Free energy of a spin-1/2 Heisenberg cluster of seven sites

Quantum spins a, b, c, d, e, f, g of size 1/2 have H = ΣJ S·S′ = a·b + a·c + a·e + a·f + a·g + b·c + b·d + b·e + d·e + e·f. With ħ and Boltzmann's constant 1, bound F = −T ln Z at T = 1/2.

Bounds are rounded outwards (lower ones down, upper ones up), and the gaps between them come from the printed numbers.

There are 2⁷ = 128 states. With X = S(S + 1) = 3/4, the means mₙ of Hⁿ over them are m₁ = 0, m₂ = ΣJ²XX′/3 = (10×(3/4)²)/3 = 15/8 and, with four triangles, abc, abe, aef and bde, m₃ = (2/3)ΣΠ(JX) − ΣJ³XX′/6 = (2/3)(4×27/64) − (45/8)/6 = 3/16. Exact integer traces give the next ones as 123/16, 135/128, 2475/64, 6111/1024.

Adding angular momenta, (a·b + a·c + b·c) ≥ −3/4, (a·e + a·f + e·f) ≥ −3/4, a·g ≥ −3/4 and (b·d + b·e + d·e) ≥ −3/4, so H ≥ −3. Parallel spins give the ceiling 5/2.

Z/128 is the mean over the spectrum of φ(x) = exp(−2x), whose derivatives alternate in sign. A Gauss, Radau or Lobatto rule replaces the spectrum by a few weighted nodes with the same first K moments. It fixes none, one or both of those two ends as nodes, and the others are the roots of an orthogonal polynomial. By Hermite's remainder it overestimates Z if it has a node at −3, and otherwise underestimates it.
K = 2: Radau gives (5/29) φ(−3) + (24/29) φ(5/8) ≈ 69.56 + 0.24, so F ≥ −4.549.
   Radau gives (10/13) φ(−3/4) + (3/13) φ(5/2) ≈ 3.447 + 0.002, so F ≤ −3.045.
K = 3: Lobatto gives (5/56) φ(−3) + (125/168) φ(−1/5) + (1/6) φ(5/2) ≈ 36.02 + 1.11 + 0.001, so F ≥ −4.234.
   Gauss, from the roots of 40x² − 4x − 75, gives 0.5182 φ((1 − √751)/20) + 0.4818 φ((1 + √751)/20) ≈ 7.265 + 0.028, so F ≤ −3.419.
K = 4: Radau, from the roots of 396x² − 394x − 521, gives (443/8450) φ(−3) + 0.5994 φ(−0.7528) + 0.3482 φ(1.748) ≈ 21.15 + 2.70 + 0.01, so F ≥ −4.013.
   Radau, from the roots of 660x² + 820x − 573, gives 0.328633 φ(−1.74107) + 0.55275 φ(0.4986) + 0.11862 φ(5/2) ≈ 10.690 + 0.204 + 0.001, so F ≤ −3.620.
K = 5: Lobatto, from the roots of 3876x² + 1431x − 4042, gives 0.031872 φ(−3) + 0.43135 φ(−1.222) + 0.43664 φ(0.8531) + 0.10014 φ(5/2) ≈ 12.86 + 4.97 + 0.08 + 0.0007, so F ≥ −3.869.
   Gauss, from the roots of 7088x³ + 112x² − 29072x − 1539, gives 0.22335 φ(−2.0063) + 0.5433 φ(−0.05296) + 0.23337 φ(2.043) ≈ 12.35 + 0.60 + 0.004, so F ≤ −3.706.
K = 6: Radau, from the roots of x³ − 0.8456x² − 3.244x + 0.9162, gives 0.020109 φ(−3) + 0.30694 φ(−1.578) + 0.4802 φ(0.2695) + 0.19279 φ(2.154) ≈ 8.11 + 7.21 + 0.28 + 0.003, so F ≥ −3.800.
   Radau, from the roots of x³ + 1.3615x² − 2.4296x − 1.3855, gives 0.1604 φ(−2.184) + 0.4709 φ(−0.4853) + 0.2874 φ(1.307) + 0.08125 φ(5/2) ≈ 12.65 + 1.24 + 0.02 + 0.0005, so F ≤ −3.742.

Twenty traces took <0.01 s. Gaps are relative to −T ln 128 − F, which is 1.33 at the last row's midpoint, and some odd K are skipped.
K | F ≥ | F ≤ | gap
6 | −3.800 | −3.742 | 4.4%
7 | −3.769 | −3.752 | 1.3%
8 | −3.7620 | −3.7572 | 0.36%
9 | −3.7594 | −3.7582 | 0.090%
10 | −3.75897 | −3.75868 | 0.022%
12 | −3.758774 | −3.758763 | 0.00083%
14 | −3.75876646 | −3.75876614 | 2.4×10⁻⁵%
For the lower bound at K = 6, the bond-by-bond floor −15/2 gives −4.963, and the floor −2.70 from a certified diagonalization gives −3.783.

The susceptibility has χT = tr M²e^(−H/T)/Z, with M = ΣSᶻ. The same rules bound that trace, on the spectrum weighted by M², and it is divided by the opposite bound on Z. The mean of M² over all states is ΣX/3 = 7/4, that of M²H is (2/9)ΣJXX′ = 5/4, and higher powers of H give 135/32, 205/32, 79/4, 17975/512. With K = 12:
T | F ≥ | F ≤ | χT ≥ | χT ≤
2 | −10.153 | −10.152 | 1.249 | 1.250
1 | −5.675 | −5.674 | 0.962 | 0.963
1/2 | −3.759 | −3.758 | 0.701 | 0.702
1/4 | −3.041 | −3.038 | 0.47 | 0.49
1/8 | −2.86 | −2.79 | 0.15 | 0.58